Raising a lower bound a few operators at a time: 8 electrons in 6 orbitals of MnCl₄⁺, with one electron removed

MnCl₄⁺, tetrahedral at the metal. Bond lengths in Å: Mn–Cl5 2.16. We keep 8 electrons in 6 localized ROHF/def2-SVP orbitals of the triplet, and freeze the other 84. Filled in the mean field: 1 = σ(Mn–Cl5), 2 = d(Mn), 3 = p(Cl2) + p(Cl5). Half filled: 4 = d′(Mn), 5 = dxz(Mn). Empty: 6 = p(Cl2) + p(Cl3) − p(Cl4) − p(Cl5).

Let a_p and b_p remove an up and a down electron from orbital p, and E_pq = a_p†a_q + b_p†b_q. Then H = Σ h_pq E_pq + ½ Σ (pq|rs) (E_pq E_rs − δ_qr E_ps) is defined by these rounded integrals, with h_pq = h_qp and (pq|rs) = (qp|rs) = (rs|pq). Any others are set to zero. That can drop small repulsion integrals, apart from their mean field, which we add to h. With that and the rounding, this H is only a model of the active space. Energies are in millihartree.
h11 = −3648, h22 = −4575, h33 = −2771, h44 = −4462, h55 = −4412, h66 = −2271, h12 = −1, h15 = 193, h25 = 18, h34 = −138, h36 = 294, h46 = −56
(11|11) = 605, (11|22) = 346, (11|33) = 379, (11|44) = 339, (11|55) = 339, (11|66) = 245, (22|22) = 889, (22|33) = 263, (22|44) = 788, (22|55) = 780, (22|66) = 231, (33|33) = 340, (33|44) = 263, (33|55) = 262, (33|66) = 244, (44|44) = 844, (44|55) = 798, (44|66) = 233, (55|55) = 825, (55|66) = 232, (66|66) = 247
(12|12) = 4, (13|13) = 35, (14|14) = 3, (15|15) = 12, (16|16) = 10, (24|24) = 39, (25|25) = 38, (34|34) = 9, (35|35) = 2, (36|36) = 89, (45|45) = 18, (46|46) = 7
(11|15) = 18, (11|25) = −7, (11|34) = −9, (11|36) = −119, (11|46) = 17, (22|12) = −2, (22|15) = −56, (22|34) = 41, (33|15) = 12, (33|25) = −2, (33|34) = −10, (33|36) = −75, (33|46) = 20, (44|12) = 2, (44|15) = −59, (44|34) = 45, (55|12) = 2, (55|15) = −62, (55|34) = 41
(12|25) = −4, (13|16) = −19, (13|24) = 3, (13|35) = 5, (13|56) = −2, (14|24) = 2, (14|45) = −2, (15|34) = −7, (15|36) = −13, (15|46) = 2, (16|35) = −3, (23|24) = 3, (34|36) = 18, (36|46) = −8

Here we take one electron away, and keep the same orbitals and geometry.

E₀ is the lowest energy of this finite-basis H for 7 electrons with total spin 1/2. ⟨H⟩ is linear in the moments γ_pq = ⟨E_pq⟩ and Γ(pq|rs) = ⟨E_pq E_rs⟩ − δ_qr γ_ps, the spin-free one- and two-electron reduced density matrices (RDMs). As H is real, we can take the state to be real, with γ_pq = γ_qp and Γ(pq|rs) = Γ(rs|pq) = Γ(qp|sr). Minimizing ⟨H⟩ over all values of the moments that meet a chosen set of necessary conditions is a semidefinite program, and gives a lower bound (the variational 2-RDM method, or bootstrap).

Our operators are the excitations E_pq, the triplet excitations M_pq = √6 b_p†a_q, the singlet pairs S_pq = b_q a_p + b_p a_q, the triplet pairs T_pq = √6 a_q a_p, the hole pairs S† and T†, and c_p = √2 a_p and c†. The square roots only clear fractions. Averaging a state over all directions of its spin leaves γ and Γ unchanged, so we always do so, for trial states too. Then γ and Γ determine the averages of our operators' products. Normal ordering gives
⟨E_pq†E_rs⟩ = δ_pr γ_qs + Γ(qp|rs)
⟨M_pq†M_rs⟩ = 3δ_pr γ_qs − Γ(qp|rs) − 2Γ(qs|rp)
⟨S_pq†S_rs⟩ = Γ(pr|qs) + Γ(ps|qr)
⟨T_pq†T_rs⟩ = Γ(pr|qs) − Γ(ps|qr)
For holes, add 2δ_pq w_rs + 2δ_rs w_pq − δ_ps w_rq − δ_rq w_ps to each Γ(pq|rs), where w = δ − γ.

The N-representability conditions that we impose are:
- Sum rules, two for the number of electrons and one for the total spin: Σ γ_pp = 7, Σ_r Γ(pq|rr) = 6γ_pq and Σ Γ(pq|qp) = −12.
- Box bounds: 0 ≤ γ_pp ≤ 2, 0 ≤ Γ(pp|qq) ≤ 4, and any other γ is within ±1 and Γ within ±2.
- ⟨A†A⟩ ≥ 0 for each single operator A above.
- The square O†O has ⟨O†O⟩ ≥ 0 for every real combination O of the operators in a chosen basis, so that their moment matrix ⟨A†B⟩ is positive semidefinite. It has a block for each type of operator, and the constant 1 counts as type E. Complete blocks give the P (S, T), Q (S†, T†) and G (E, M) conditions.

This H is small enough to diagonalize, so we do that first. To make a trial state, we take the main kets of the exact lowest state, and optimize and round their amplitudes. This trial state, which we don't normalize, gives an upper bound. In its kets, pq creates the singlet pair a_p†b_q† + a_q†b_p†, pp creates a_p†b_p†, and a lone p creates a_p†.
ψ = 100|11 22 34 5⟩ + 48|11 22 45 3⟩ − 47|11 22 46 5⟩ + 27|11 22 33 5⟩ − 22|11 22 45 6⟩ − 7|11 22 44 5⟩ + 5|11 22 56 3⟩ − 3|11 22 36 5⟩ − 3|11 22 66 5⟩ + 2|22 33 55 1⟩ + |13 22 55 4⟩
Its energy is U ≈ −18310.783. The orbitals hold 2.00, 2.00, 0.86, 0.96, 1.00 and 0.18 electrons. By the gap we mean U minus the lower bound, and by a gain or loss a rise or fall of the lower bound. We also solve with complete blocks beforehand, and use that bound and E₀ to judge our progress and decide when to stop.

We start with the operators that come nearest to annihilating ψ, those whose ⟨A†A⟩ in ψ is under 0.7 times its average over all states with this number and spin:
Block E: E12, E13, E14, E15, E16, E21, E23, E24, E25, E26, E33, E36, E44, E45, E46, E54, E55, E56, E66
Block M: all but M31, M32, M33, M41, M42, M44, M45, M51, M52, M54, M55, M61, M62, M63, M64 and M65
Block S: S16, S26, S33, S36, S44, S45, S46, S55, S56, S66
Block S†: all but S33†, S34†, S35†, S36†, S46†, S56† and S66†
Block T: T16, T26, T34, T35, T36, T46, T56
Block T†: all but T34†, T35†, T36†, T45†, T46† and T56†
Block c: c6
Block c†: c1†, c2†
The bound is then −19382.

At each step we look for single operators or small groups that would rule out the current minimizer, and shortlist them, mainly by cheap estimates that use ψ. We try each candidate by solving again, and keep the one that raises the bound most per operator. Those that we show or work through are picked afterwards: the winner, and a sample that favours large gains and violations. Choices are made before rounding, and ties or very near ties are broken arbitrarily. Gains, losses and computed bounds follow from the rounded gaps, so a very small gain or loss shows as zero. Moments, matrix entries, weights and other diagnostics are each rounded from unrounded values, so they can disagree in the last digits, or show as zero when small. Numbers are computed in floating point unless they are called proved. Proved bounds are rounded outwards, and the windows between them come from the printed numbers. By the minimizer we mean the optimal moments, taken near their analytic centre if they aren't unique.

The dual solution is a certificate: it writes ⟨H⟩ as the bound plus nonnegative terms, such as weighted squares. A term's slack is its value in ψ, so the slacks add up to the gap and show where the bound, or ψ, falls short. In a tight certificate, an operator's square can therefore have a large weight only if the operator nearly annihilates ψ. A certificate's split into squares isn't unique, so squares that we quote in different places can come from different splits. In tables, O combines the new operators, and perhaps some already in the basis, so that its square has a negative average at the minimizer.

Step 1. The gap is 1071. We try 30 candidates, and show 9.
Slack in each block or other part of the certificate, leaving out any that rounds to zero: box bounds 552, single operators 449, E 38, M 28, S 2, S† 1, T 1.
Terms with most slack, taking at most one from each block: 97(2 − Γ(33|34)) has 173; the square of M41 with weight 40 has 126.
The off-diagonal moments that lower the minimizer's energy most, relative to ψ, are γ36 = −0.88 (−0.38 in ψ; coefficient 588 in ⟨H⟩, counting every term with this moment), Γ(34|55) = −2 (0.19 in ψ; coefficient 82 in ⟨H⟩) and γ15 = −0.46 (0.00 in ψ; coefficient 386 in ⟨H⟩).
add | O | ⟨O†O⟩ | in ψ | gain
E34 | E34 + 0.8 E36 + 0.6 E44 | −5.6 | 1.3 | 295
M33 | M33 + 0.9 M34 | −11 | 2.9 | 220
M44 | M44 − 0.9 M34 | −7.9 | 3.3 | 37
M64 | M64 + 0.9 M36 | −7.6 | 3.0 | 52
S34 | S34 − 0.7 S33 − 0.7 S66 | −11 | 0.7 | 232
S33† | S11† + 0.9 S33† | −6.4 | 0.57 | 73
S33†, S34†, S36† | S34† − 0.9 S33† + 0.7 S36† | −14 | 1.3 | 455
S34† | S22† + S34† | −8.0 | 1.4 | 48
S36† | S11† − S36† | −8.0 | 1.0 | 82
We keep E34, which moves an electron from d′(Mn) to p(Cl2) + p(Cl5). The new certificate has E34 in the square of E33 − 0.71 E44 + 0.69 E66 − 0.58 E34 + …, with weight 56, and its cross terms with E34 supply 46 of the coefficient 90 of Γ(34|44) in ⟨H⟩.

Step 2. The gap is 776. We try 29 candidates, and show 11.
Terms with most slack: the square of M41 with weight 38 has 119; the square of M51 with weight 30 has 90.
(a) The minimizer has Γ(23|24) = −2 (0.00 in ψ; coefficient 6 in ⟨H⟩), γ22 = 1.02, γ33 = 1.10, Γ(23|32) = −1.02 and Γ(24|42) = −0.30. For O = E23 + 0.9 E42,
⟨O†O⟩ = [γ33 + Γ(23|32)] + 0.81[γ22 + Γ(24|42)] + 1.8Γ(23|24) = 0.08 + 0.58 − 3.60 = −2.94, against 0.84 in ψ.
Adding E42 gains 20.
(b) The minimizer has Γ(11|34) = 2 (0.37 in ψ; coefficient −18 in ⟨H⟩) and Γ(11|36) = −1.92 (−0.76 in ψ; coefficient −238 in ⟨H⟩). For A = E11, B = E36 and C = E34,
⟨A†A⟩ = γ11 + Γ(11|11) = 1.77
⟨A†B⟩ = Γ(11|36) = −1.92, ⟨B†B⟩ = γ66 + Γ(36|63) = 0.98
⟨A†C⟩ = Γ(11|34) = 2, ⟨B†C⟩ = γ46 + Γ(34|63) = −0.08, ⟨C†C⟩ = γ44 + Γ(34|43) = 1.41
So O = A + 0.8B − 0.7C has ⟨O†O⟩ = −2.7, against 3.1 in ψ.
Adding E11 gains 200.
Gains from other candidates: E22 → 185; E22, E63 and E64 → 316; M31 → 114; M63 → 90; S11 → 157; S34† → 14; S36† → 85; S66† → 20; T56† → 23.
We keep E11, which counts the electrons in σ(Mn–Cl5).

Step 3. The gap is 576. We try 29 candidates, and show 10.
Terms with most slack: 38(2 − Γ(13|16)) has 76; the square of E11 + 0.76 E36 − 0.41 E33 − 0.3 E44 + … with weight 82 has 74.
(a) The minimizer has Γ(16|35) = −2 (0.00 in ψ; coefficient −6 in ⟨H⟩) and Γ(15|36) = 1.62 (0.00 in ψ; coefficient −26 in ⟨H⟩). For A = T13† and B = T56†,
⟨A†A⟩ = 6 − 3γ11 − 3γ33 + Γ(11|33) − Γ(13|31) = 0.01
⟨A†B⟩ = Γ(15|36) − Γ(16|35) = 3.62, ⟨B†B⟩ = 6 − 3γ55 − 3γ66 + Γ(55|66) − Γ(56|65) = 0.73
So O = A − 0.9B has ⟨O†O⟩ = −5.9, against 2.1 in ψ.
Adding T56† would constrain Γ(16|35) and Γ(15|46), whose box-bound terms have slack 14 + 8 = 22. It gains 21. The new minimizer satisfies this square mainly by moving Γ(16|35) from −2 to 0.41.
(b) The minimizer has Γ(13|16) = 2 (0.00 in ψ; coefficient −38 in ⟨H⟩), γ11 = 1.59, γ33 = 1.06, γ66 = 1.02, Γ(11|11) = 1.22, Γ(33|66) = 0.25 and Γ(36|63) = 0.00. For O = S11† − S36†,
⟨O†O⟩ = [4 − 4γ11 + 2Γ(11|11)] + [2 − γ33 − γ66 + Γ(33|66) + Γ(36|63)] − 4Γ(13|16) = 0.08 + 0.17 − 8.00 = −7.75, against 1.0 in ψ.
Adding S36† would constrain Γ(13|16) and Γ(16|53), whose box-bound terms have slack 76 + 8 = 84. It gains 83.
Gains from other candidates: the constant → 293; E64 → 42; M31 → 125; M61 → 73; M63 → 53; S11 → 154; S33† → 72; S66† → 20.
We keep the constant.

Step 4. The gap is 282.9. We try 28 candidates, and show 10.
Terms with most slack: 38(2 − Γ(13|16)) has 76; 35(2 + Γ(13|13)) has 70.
Off the diagonal, the energy is lowered most by γ36 = −0.60 (−0.38 in ψ; coefficient 588 in ⟨H⟩), Γ(13|16) = 2 (0.00 in ψ; coefficient −38 in ⟨H⟩), Γ(13|13) = −2 (0.00 in ψ; coefficient 35 in ⟨H⟩) and Γ(22|34) = −0.38 (0.37 in ψ; coefficient 82 in ⟨H⟩).
The minimizer has Γ(36|46) = 2 (−0.02 in ψ; coefficient −16 in ⟨H⟩), γ44 = 1.10, γ66 = 0.35, Γ(33|66) = 0.06, Γ(36|63) = 0.06, Γ(44|66) = 0.39 and Γ(46|64) = −0.16. For O = M36 + 0.9 M64,
⟨O†O⟩ = [3γ66 − 2Γ(33|66) − Γ(36|63)] + 0.81[3γ44 − 2Γ(44|66) − Γ(46|64)] − 5.4Γ(36|46) = 0.87 + 2.17 − 10.80 = −7.76, against 2.6 in ψ.
Adding M64 would constrain Γ(36|46) and Γ(15|46), whose box-bound terms have slack 32 + 8 = 40. It gains 35.6.
Other candidates:
add | O | ⟨O†O⟩ | in ψ | gain
E31 | E31 − 0.9 E16 + 0.9 E24 | −5.9 | 1.1 | 142.2
E32 | E24 + 0.7 E32 | −2.2 | 0.56 | 11.6
E63 | E46 − 0.9 E63 | −2.7 | 1.0 | 70.7
M31 | M16 + 0.7 M31 | −6.5 | 1.7 | 140.1
M61 | M16 − 0.7 M61 | −5.9 | 2.7 | 84.6
S11 | S11 + S33 + S66 | −12 | 4.1 | 147.6
S34 | S66 − 0.9 S34 | −5.9 | 1.1 | 48.1
S33† | S11† + 0.9 S33† | −6.1 | 0.57 | 66.6
S36† | S11† − 0.9 S36† | −6.4 | 0.78 | 79.6
We keep S11, which takes a singlet pair from σ(Mn–Cl5). The new certificate has S11 in the square of S36 − 0.92 S33 − 0.44 S11 − 0.26 S66 + …, with weight 21, and its cross terms with S11 supply all of the coefficient −38 of Γ(13|16) in ⟨H⟩.

Step 5. The gap is 135.3. We try 25 candidates.
Terms with most slack: 16(2 − Γ(36|46)) has 32; the square of S36 − 0.98 S33 − 0.47 S11 − 0.34 S66 + … with weight 19 has 21.
Off the diagonal, the energy is lowered most by γ36 = −0.61 (−0.38 in ψ; coefficient 588 in ⟨H⟩), Γ(36|46) = 2 (−0.02 in ψ; coefficient −16 in ⟨H⟩) and Γ(15|36) = 1.20 (0.00 in ψ; coefficient −26 in ⟨H⟩).
As a check, we then solve for each operator not yet in block E, with these gains: E22 → 0.0; E31 → 19.9; E32 → 11.4; E35 → 7.9; E41 → 0.1; E42 → 22.2; E43 → 12.1; E51 → 22.6; E52 → 0.0; E53 → 21.4; E61 → 0.8; E62 → 0.0; E63 → 59.1; E64 → 41.0; E65 → 6.1.
And for each not yet in block M: M31 → 13.4; M32 → 16.2; M33 → 10.6; M41 → 5.7; M42 → 11.5; M44 → 3.8; M45 → 0.0; M51 → 14.6; M52 → 0.1; M54 → 8.8; M55 → 1.7; M61 → 1.4; M62 → 0.0; M63 → 54.6; M64 → 39.3; M65 → 8.6.
And for each not yet in block S: S12 → 0.0; S13 → 9.2; S14 → 5.9; S15 → 8.2; S22 → 0.0; S23 → 0.5; S24 → 0.0; S25 → 0.1; S34 → 41.9; S35 → 7.4.
The best of these is also the best of our candidates. We keep E63.

Step 6. The gap is 76.2. We try 28 candidates, and show 13.
Slack by part: box bounds 40, E 7, M 4, S 24, T 1.
Terms with most slack: the square of S36 − 0.95 S33 − 0.56 S11 − 0.29 S66 + … with weight 17 has 24; 6.0(2 + Γ(13|24)) has 12; 6.0(2 + Γ(23|24)) has 12.
(a) The minimizer has Γ(23|24) = −2 (0.00 in ψ; coefficient 6 in ⟨H⟩), γ22 = 1.95, γ33 = 1.07, Γ(22|33) = 2.09, Γ(22|44) = 1.89, Γ(23|32) = −1.01 and Γ(24|42) = −0.96. For O = M23 − 0.8 M42,
⟨O†O⟩ = [3γ33 − 2Γ(22|33) − Γ(23|32)] + 0.64[3γ22 − 2Γ(22|44) − Γ(24|42)] + 4.8Γ(23|24) = 0.04 + 1.94 − 9.60 = −7.62, against 2.0 in ψ.
Adding M42 would constrain Γ(13|24) and Γ(23|24), whose box-bound terms have slack 12 + 12 = 24. It gains 11.2.
(b) The minimizer has Γ(13|24) = −2 (0.00 in ψ; coefficient 6 in ⟨H⟩) and Γ(13|31) = −1.04. For O = E13 + 0.8 E42,
⟨O†O⟩ = [γ33 + Γ(13|31)] + 0.64[γ22 + Γ(24|42)] + 1.6Γ(13|24) = 0.03 + 0.63 − 3.20 = −2.54, against 0.67 in ψ.
Adding E42 would constrain Γ(13|24) and Γ(23|24), whose box-bound terms have slack 12 + 12 = 24. It gains 21.9.
(c) The minimizer has γ11 = 1.97 and γ44 = 0.97. For O = E24 + 0.8 E31,
⟨O†O⟩ = [γ44 + Γ(24|42)] + 0.64[γ11 + Γ(13|31)] + 1.6Γ(13|24) = 0.01 + 0.60 − 3.20 = −2.59, against 0.73 in ψ.
Adding E31 would constrain Γ(13|24), whose box-bound term has slack 12. It gains 34.8.
Gains from other candidates: E32 → 11.3; M31 → 30.1; M32 → 16.5; M63 → 1.8; M65 → 8.3; S12, S22 and S34 → 8.9; S12 and S34 → 2.2; S36† → 15.0; T15 → 7.8; T36† → 7.6.
We keep E31, which moves an electron from σ(Mn–Cl5) to p(Cl2) + p(Cl5).

Step 7. The gap is 41.4. We try 25 candidates, and show 12.
Slack by part: box bounds 20.0, E 12.2, M 4.5, S 2.5, S† 1.0, T 1.2.
Terms with most slack: 6.0(2 + Γ(23|24)) has 12; the square of E13 − 0.93 E16 + 0.43 E31 + 0.26 E56 + … with weight 36 has 8.
(a) The minimizer has Γ(23|24) = −2 (0.00 in ψ; coefficient 6 in ⟨H⟩), γ22 = 1.99, γ33 = 0.81, γ44 = 1.07, Γ(22|22) = 1.98, Γ(33|44) = 0.78 and Γ(34|43) = 0.76. For O = S22† + 0.8 S34†,
⟨O†O⟩ = [4 − 4γ22 + 2Γ(22|22)] + 0.64[2 − γ33 − γ44 + Γ(33|44) + Γ(34|43)] + 3.2Γ(23|24) = 0.00 + 1.06 − 6.40 = −5.34, against 0.88 in ψ.
Adding S34† would constrain Γ(23|24), whose box-bound term has slack 12.0. It gains 12.7.
(b) The minimizer has Γ(15|46) = −2 (0.00 in ψ; coefficient 4 in ⟨H⟩), γ11 = 1.95, γ66 = 0.21, Γ(15|51) = −0.90 and Γ(46|64) = 0.11. For O = E46 + 0.8 E51,
⟨O†O⟩ = [γ66 + Γ(46|64)] + 0.64[γ11 + Γ(15|51)] + 1.6Γ(15|46) = 0.32 + 0.67 − 3.20 = −2.21, against 0.92 in ψ.
Adding E51 would constrain Γ(15|46), whose box-bound term has slack 8.0. It gains 11.0.
(c) The minimizer has Γ(23|32) = −0.80 and Γ(24|42) = −1.07. For O = E23 + 0.8 E42,
⟨O†O⟩ = [γ33 + Γ(23|32)] + 0.64[γ22 + Γ(24|42)] + 1.6Γ(23|24) = 0.01 + 0.59 − 3.20 = −2.60, against 0.67 in ψ.
Adding E42 would constrain Γ(23|24), whose box-bound term has slack 12.0. It gains 11.2.
Gains from other candidates: E32 → 11.6; E35 → 5.0; E65 → 3.0; M31 → 7.2; M32 → 11.4; M42 → 11.5; M65 → 4.7; S14 → 5.4; S36† → 6.3.
We keep S34†, which puts a singlet pair into p(Cl2) + p(Cl5) and d′(Mn). To see why S44† and S34† go together, note that S44†|11 22 33 5⟩ = −S34†|11 22 34 5⟩. These kets have amplitudes 27 and 100 in ψ, so they cancel in S44† + 0.27 S34†. Its square averages to 0.013 in ψ, against 0.17 for S44† alone. The new certificate has S34† in the square of S44† + 0.81 S22† + 0.27 S11† + 0.25 S34† + …, with weight 7.5, and its cross terms with S34† supply all of the coefficient 6 of Γ(23|24) in ⟨H⟩.

Step 8. The gap is 28.69. We try 25 candidates, and show 11.
Terms with most slack: the square of E13 − 0.96 E16 + 0.43 E31 + 0.25 E56 + … with weight 37 has 9; 4.0(2 + Γ(15|46)) has 8; the square of S66 − 0.56 S36 + 0.18 S33 + 0.17 S11 + … with weight 16 has 1.9.
(a) The minimizer has Γ(15|46) = −2 (0.00 in ψ; coefficient 4 in ⟨H⟩), γ11 = 1.95, γ66 = 0.22, Γ(15|51) = −0.89 and Γ(46|64) = 0.12. For O = E46 + 0.8 E51,
⟨O†O⟩ = [γ66 + Γ(46|64)] + 0.64[γ11 + Γ(15|51)] + 1.6Γ(15|46) = 0.34 + 0.68 − 3.20 = −2.18, against 0.92 in ψ.
Adding E51 gains 11.02.
(b) The minimizer has Γ(16|53) = 1.55 (0.00 in ψ; coefficient −6 in ⟨H⟩), γ33 = 0.84, γ55 = 0.95, Γ(11|33) = 1.63, Γ(13|31) = −0.81, Γ(13|56) = −0.65, Γ(55|66) = 0.23 and Γ(56|65) = 0.18. For O = M13 + 0.7 M65,
⟨O†O⟩ = [3γ33 − 2Γ(11|33) − Γ(13|31)] + 0.49[3γ55 − 2Γ(55|66) − Γ(56|65)] − 1.4[Γ(13|56) + 2Γ(16|53)] = 0.07 + 1.08 − 3.43 = −2.28, against 1.3 in ψ.
Adding M65 gains 4.55.
(c) The minimizer has Γ(13|35) = −0.49 (−0.01 in ψ; coefficient 10 in ⟨H⟩) and Γ(33|34) = 0.36 (0.21 in ψ; coefficient −20 in ⟨H⟩). For A = M43, B = M15 and C = M33,
⟨A†A⟩ = 3γ33 − 2Γ(33|44) − Γ(34|43) = 0.15
⟨A†B⟩ = −2Γ(14|35) − Γ(15|34) = 0.04, ⟨B†B⟩ = 3γ55 − 2Γ(11|55) − Γ(15|51) = 0.11
⟨A†C⟩ = −3Γ(33|34) = −1.07, ⟨B†C⟩ = −2Γ(13|35) − Γ(15|33) = 0.87, ⟨C†C⟩ = 3γ33 − 3Γ(33|33) = 2.13
So O = A − 0.9B + 0.7C has ⟨O†O⟩ = −1.4, against 0.84 in ψ.
Adding M33 gains 2.80.
Gains from other candidates: E35 → 5.00; E53 and E61 → 9.32; E64 → 8.48; E65 → 2.87; M54 → 8.74; S14 → 5.35; S15 → 4.53; S56† → 8.54.
We keep E51, which moves an electron from σ(Mn–Cl5) to dxz(Mn).

If a square averages to −v at the minimizer, forcing it up to zero should raise the bound by about kv²/2, where k is its stiffness. A new operator often gains more than that, since it allows other squares too. One extra solve gives the stiffness of every square: 1/k = gᵀ(∇²Φ)⁻¹g, where g is the gradient of that average with respect to the independent moments, and Φ = −μ Σ log det is the interior-point solver's barrier, summed over the blocks and scalar inequalities, at the central path's point with μ = gap/200. These estimates can be a poor guide, so we leave them out at steps where box bounds account for much of the gap, and out of a step's table, or its set of worked examples, if that has an estimate far above the gap.

Step 9. The gap is 17.67. We try 28 candidates, and show 10.
Terms with most slack: the square of E13 − 0.99 E16 + 0.36 E31 + 0.24 E56 + … with weight 46 has 7.7; the square of M13 − 0.98 M16 + 0.4 M56 − 0.24 M53 + … with weight 15 has 1.6.
(a) The minimizer has Γ(16|53) = 1.29 (0.00 in ψ; coefficient −6 in ⟨H⟩). For A = S15† and B = S36†,
⟨A†A⟩ = 2 − γ11 − γ55 + Γ(11|55) + Γ(15|51) = 0.02
⟨A†B⟩ = Γ(13|56) + Γ(16|53) = 0.75, ⟨B†B⟩ = 2 − γ33 − γ66 + Γ(33|66) + Γ(36|63) = 0.96
So O = A − 0.6B has ⟨O†O⟩ = −0.53, against 0.35 in ψ.
Adding S36† would give the enlarged matrix the lowest eigenvalue −0.46, whose eigenvector's square has stiffness 13, which suggests a gain of 1.4. It gains 4.96.
(b) The minimizer has Γ(16|53) = 1.29 (0.00 in ψ; coefficient −6 in ⟨H⟩). For A = S15†, B = S36† and C = S33†,
⟨A†A⟩ = 2 − γ11 − γ55 + Γ(11|55) + Γ(15|51) = 0.02
⟨A†B⟩ = Γ(13|56) + Γ(16|53) = 0.75, ⟨B†B⟩ = 2 − γ33 − γ66 + Γ(33|66) + Γ(36|63) = 0.96
⟨A†C⟩ = 2Γ(13|53) = −0.02, ⟨B†C⟩ = −2γ36 + 2Γ(33|36) = 0.77, ⟨C†C⟩ = 4 − 4γ33 + 2Γ(33|33) = 0.82
So O = A − 0.7B + 0.4C has ⟨O†O⟩ = −0.88, against 0.18 in ψ.
Adding S33† and S36† would give eigenvalue −0.70 and stiffness 15, so we expect 3.7. They gain 10.47, and separately they gain 1.21 and 4.96.
(c) The minimizer has Γ(16|53) = 1.29 (0.00 in ψ; coefficient −6 in ⟨H⟩), γ55 = 0.95, γ66 = 0.22, Γ(16|61) = −0.19 and Γ(35|53) = −0.28. For O = E16 − 0.8 E35,
⟨O†O⟩ = [γ66 + Γ(16|61)] + 0.64[γ55 + Γ(35|53)] − 1.6Γ(16|53) = 0.03 + 0.43 − 2.06 = −1.60, against 0.84 in ψ.
Adding E35 would give eigenvalue −1.0 and stiffness 4.4, so we expect 2.2. It gains 2.85.
Gains from other candidates: M31 → 4.37; M54 → 0.53; M65 → 2.64; S15 → 2.45; S34 → 1.60; S46† → 0.65; T15 → 2.27.
We keep S33† and S36†. Note that S33†|11 22 46 5⟩ = −2 S36†|11 22 34 5⟩. These kets have amplitudes −47 and 100 in ψ, so they cancel in S33† − 0.94 S36†. Its square averages to 0.18 in ψ, against 0.70 for S33† alone. The new certificate has S36† in the square of S11† − 0.38 S36† + 0.37 S15† + 0.36 S33† + …, with weight 28.

Step 10. The gap is 7.20. We try 27 candidates, and show 11.
Slack by part: E 2.5, M 2.1, S 0.9, S† 1.4, T 0.3.
Terms with most slack: the square of E33 − 0.68 E36 + 0.58 E11 − 2.59 + … with weight 68 has 1.5; the square of M15 − 0.79 M43 + 0.4 M36 + 0.29 M46 + … with weight 3.7 has 1.3; the square of S11† − 0.43 S36† + 0.43 S33† + 0.39 S15† + … with weight 19 has 0.9.
(a) The minimizer has Γ(15|46) = −0.37 (0.00 in ψ; coefficient 4 in ⟨H⟩) and Γ(34|46) = −0.38 (−0.20 in ψ; coefficient 0 in ⟨H⟩). For A = E46, B = E43 and C = E51,
⟨A†A⟩ = γ66 + Γ(46|64) = 0.30
⟨A†B⟩ = γ36 + Γ(34|46) = −0.78, ⟨B†B⟩ = γ33 + Γ(34|43) = 1.65
⟨A†C⟩ = Γ(15|46) = −0.37, ⟨B†C⟩ = Γ(15|43) = −0.10, ⟨C†C⟩ = γ11 + Γ(15|51) = 1.04
So O = A + 0.4B + 0.3C has ⟨O†O⟩ = −0.21, against 0.10 in ψ.
Adding E43 would give eigenvalue −0.24 and stiffness 36, so we expect 1.0. It gains 2.72.
(b) The minimizer has Γ(44|66) = 0.21 (0.17 in ψ) and Γ(15|46) = −0.37 (0.00 in ψ; coefficient 4 in ⟨H⟩). For A = M46, B = M66 and C = M51,
⟨A†A⟩ = 3γ66 − 2Γ(44|66) − Γ(46|64) = 0.045
⟨A†B⟩ = −3Γ(46|66) = −0.14, ⟨B†B⟩ = 3γ66 − 3Γ(66|66) = 0.53
⟨A†C⟩ = −Γ(15|46) − 2Γ(16|45) = 0.38, ⟨B†C⟩ = −Γ(15|66) − 2Γ(16|65) = −0.01, ⟨C†C⟩ = 3γ11 − 2Γ(11|55) − Γ(15|51) = 3.08
So O = A + 0.2B − 0.1C has ⟨O†O⟩ = −0.035, against 0.13 in ψ.
Adding M51 would give eigenvalue −0.048 and stiffness 110, so we expect 0.13. It gains 0.16.
Gains from other candidates: E61 → 0.38; M33 → 1.01; M41 → 0.44; M41 and M54 → 1.21; M41, M54 and M61 → 1.76; M61 → 0.79; S34 → 1.66; S35 → 0.71; S46† → 0.48.
We keep E43, which moves an electron from p(Cl2) + p(Cl5) to d′(Mn). The operator E43 + 2.2 E46 takes an electron from the combination of orbitals φ3 + 2.2φ6 (where φ_p is orbital p), which holds only 0.009 electrons. So its square averages to only 0.052 in ψ, against 1.3 for E43 alone. The new certificate has E43 in the square of E46 − 0.57 E66 − 0.55 E11 + 0.5 E43 + 1.17 + …, with weight 26, and its cross terms with E43 supply −14 of the coefficient −18 of Γ(11|34) in ⟨H⟩.

Step 11. The gap is 4.48. We try 26 candidates, and show 13.
Slack by part: E 1.08, M 1.30, S 0.67, S† 0.93, T 0.50.
(a) The minimizer has Γ(35|56) = −0.42 (−0.17 in ψ; coefficient 0 in ⟨H⟩), Γ(35|53) = −0.22 (0.32 in ψ; coefficient 2 in ⟨H⟩), γ33 = 0.88, γ36 = −0.39, γ66 = 0.19 and Γ(56|65) = 0.17. For O = E56 + 0.8 E53,
⟨O†O⟩ = [γ66 + Γ(56|65)] + 0.64[γ33 + Γ(35|53)] + 1.6[γ36 + Γ(35|56)] = 0.36 + 0.42 − 1.30 = −0.52, against 0.13 in ψ.
Adding E53 would give eigenvalue −0.42 and stiffness 0.12, so we expect 0.01. It gains 1.09.
(b) The minimizer has Γ(35|45) = 0.17 (0.00 in ψ; coefficient 0 in ⟨H⟩), Γ(33|44) = 0.85, Γ(34|43) = 0.68 and Γ(55|55) = 0.003. For O = S55 − 0.2 S34,
⟨O†O⟩ = 2Γ(55|55) + 0.04[Γ(33|44) + Γ(34|43)] − 0.8Γ(35|45) = 0.006 + 0.061 − 0.136 = −0.069, against 0.049 in ψ.
Adding S34 would give eigenvalue −0.22 and stiffness 5.0, so we expect 0.12. It gains 0.14.
(c) The minimizer has Γ(16|16) = −0.16 (0.00 in ψ; coefficient 10 in ⟨H⟩) and Γ(13|16) = 0.04 (0.00 in ψ; coefficient −38 in ⟨H⟩). For A = S11†, B = S36†, C = S33† and D = S66†,
⟨A†A⟩ = 4 − 4γ11 + 2Γ(11|11) = 0.01
⟨A†B⟩ = 2Γ(13|16) = 0.089, ⟨B†B⟩ = 2 − γ33 − γ66 + Γ(33|66) + Γ(36|63) = 0.94
⟨A†C⟩ = 2Γ(13|13) = 0.05, ⟨B†C⟩ = −2γ36 + 2Γ(33|36) = 0.73, ⟨C†C⟩ = 4 − 4γ33 + 2Γ(33|33) = 0.70
⟨A†D⟩ = 2Γ(16|16) = −0.31, ⟨B†D⟩ = −2γ36 + 2Γ(36|66) = 0.78, ⟨C†D⟩ = 2Γ(36|36) = −0.02, ⟨D†D⟩ = 4 − 4γ66 + 2Γ(66|66) = 3.26
So O = A − 0.7B + 0.5C + 0.3D has ⟨O†O⟩ = −0.17, against 0.11 in ψ.
Adding S66† would give eigenvalue −0.10 and stiffness 3.0, so we expect 0.02. It gains 1.38.
Gains from other candidates: E32 → 0.06; M31 → 0.06; M33 → 0.61; M41 → 0.11; S25 → 0.22; S35 → 0.67; S46† → 0.15; T34† → 0.17; T34† and T46† → 0.17; T36† → 0.10.
We keep S66†. The new certificate has S66† in the square of S11† − 0.49 S36† + 0.48 S33† + 0.13 S66† + …, with weight 19, and its cross terms with S66† supply all of the coefficient 10 of Γ(16|16) in ⟨H⟩.

Step 12. The gap is 3.10. We try 28 candidates.
Slack by part: E 0.80, M 1.16, S 0.10, S† 0.51, T 0.53.
As a check, we then solve for each operator not yet in block E, with these gains: E22 → 0.00; E32 → 0.04; E35 → 0.12; E41 → 0.03; E42 → 0.09; E52 → 0.03; E53 → 0.96; E61 → 0.00; E62 → 0.00; E64 → 0.07; E65 → 0.09.
And for each not yet in block M: M31 → 0.00; M32 → 0.00; M33 → 0.54; M41 → 0.03; M42 → 0.04; M44 → 0.27; M45 → 0.01; M51 → 0.01; M52 → 0.02; M54 → 0.04; M55 → 0.12; M61 → 0.02; M62 → 0.00; M63 → 0.24; M64 → 0.04; M65 → 0.21.
And for each not yet in block S: S12 → 0.01; S13 → 0.00; S14 → 0.00; S15 → 0.19; S22 → 0.00; S23 → 0.12; S24 → 0.06; S25 → 0.17; S34 → 0.15; S35 → 0.65.
And for each not yet in block T: T12 → 0.00; T13 → 0.06; T14 → 0.00; T15 → 0.15; T23 → 0.00; T24 → 0.00; T25 → 0.00; T45 → 0.00.
The best of these is also the best of our candidates. We keep E53, which moves an electron from p(Cl2) + p(Cl5) to dxz(Mn). The operator E53 + 2.2 E56 takes an electron from the combination of orbitals φ3 + 2.2φ6, which holds only 0.009 electrons. So its square averages to only 0.002 in ψ, against 1.2 for E53 alone. The new certificate has E53 in the square of E24 − 0.77 E16 + 0.74 E13 + 0.7 E56 + 0.38 E53 + …, with weight 6.3, and its cross terms with E53 supply 3.6 of the coefficient 10 of Γ(13|35) in ⟨H⟩.

Steps 13 to 18, showing only what we keep:
step | gap | add | O | ⟨O†O⟩ | in ψ | gain
13 | 2.143 | M44 | M46 + 0.5 M43 − 0.14 M44 | −0.016 | 0.0041 | 0.313
14 | 1.830 | T34† | T12† + 0.4 T34† | −0.11 | 0.14 | 0.216
15 | 1.614 | S25 | S55 + 0.2 S25 | −0.025 | 0.041 | 0.135
16 | 1.479 | E64 | E15 − 0.6 E66 − 0.3 E63 + 0.1 E64 | −0.0072 | 0.0019 | 0.155
17 | 1.324 | M63 | M15 + 0.8 M66 + 0.4 M46 + 0.38 M63 − 0.2 M34 + 0.1 M36 | −0.0082 | 0.028 | 0.093
18 | 1.231 | E35 | E16 − 0.9 E45 − 0.3 E35 | −0.054 | 0.028 | 0.095

With 19 operators added, the bound is −18311.919 and the gap is 1.136. We stop here, because little is left to gain in this way.

To judge what completing one block would gain, we can add up kv²/2 over the negative eigenvectors that it would have at the last minimizer:
block | lowest eigenvalue | Σ kv²/2 | gain
E | −0.0042 | 0.003 | 0.086
M | −0.0075 | 0.015 | 0.149
S | −0.0052 | 0.004 | 0.054
S† | −0.0039 | 0.002 | 0.021
T | −0.0011 | 0.001 | 0.004
T† | −0.011 | 0.002 | 0.032
Completing every block, which gives all of P, Q and G, would leave a gap of 0.846. Adding the T1 and T2 conditions as well, ⟨O†O + OO†⟩ ≥ 0 for every cubic O, would leave 0.308.

To see which of the first 17 choices still matter, we take each out of the final basis in turn:
operators | gain when added | loss if removed now
E34 | 295 | 44.9
E11 | 200 | 278.5
1 | 293 | 170.0
S11 | 147.6 | 0.000
E63 | 59.1 | 2.51
E31 | 34.8 | 0.051
S34† | 12.7 | 12.53
E51 | 11.02 | 0.099
S33†, S36† | 10.47 | 6.52
E43 | 2.72 | 0.960
S66† | 1.38 | 1.210
E53 | 0.96 | 0.984
M44 | 0.313 | 0.233
T34† | 0.216 | 0.194
S25 | 0.135 | 0.159
E64 | 0.155 | 0.116
M63 | 0.093 | 0.107

The sum-of-squares certificate for the conditions that we chose, rounded to rational numbers and verified in exact arithmetic, proves E₀ ≥ −18311.920. These are some of its main squares:
weight | operator | slack
266 | E11 + 0.93 E33 + 0.83 E66 − 2.96 + … | 0.05
42 | S11† − 0.22 S36† + 0.2 S33† + 0.07 S55† + … | 0.04
22 | E46 + 0.47 E43 + 0.39 E36 − 0.38 E15 + … | 0.02
19 | M46 + 0.46 M43 + 0.29 M66 − 0.24 M21 + … | 0.05
16 | E36 − 0.87 E33 + 0.55 E63 + 0.95 + … | 0.02
2.3 | S33† − 0.93 S36† − 0.37 S55† + 0.32 S44† + … | 0.01
Since S11† puts an electron into the nearly full σ(Mn–Cl5), it nearly annihilates ψ, and its square averages to about 0 there.

With the trial state, we have proved −18311.920 ≤ E₀ ≤ −18310.783, a window of 1.137. Our earlier diagonalization gave E₀ ≈ −18310.998, so the lower bound is off by 0.922 and the upper by 0.215.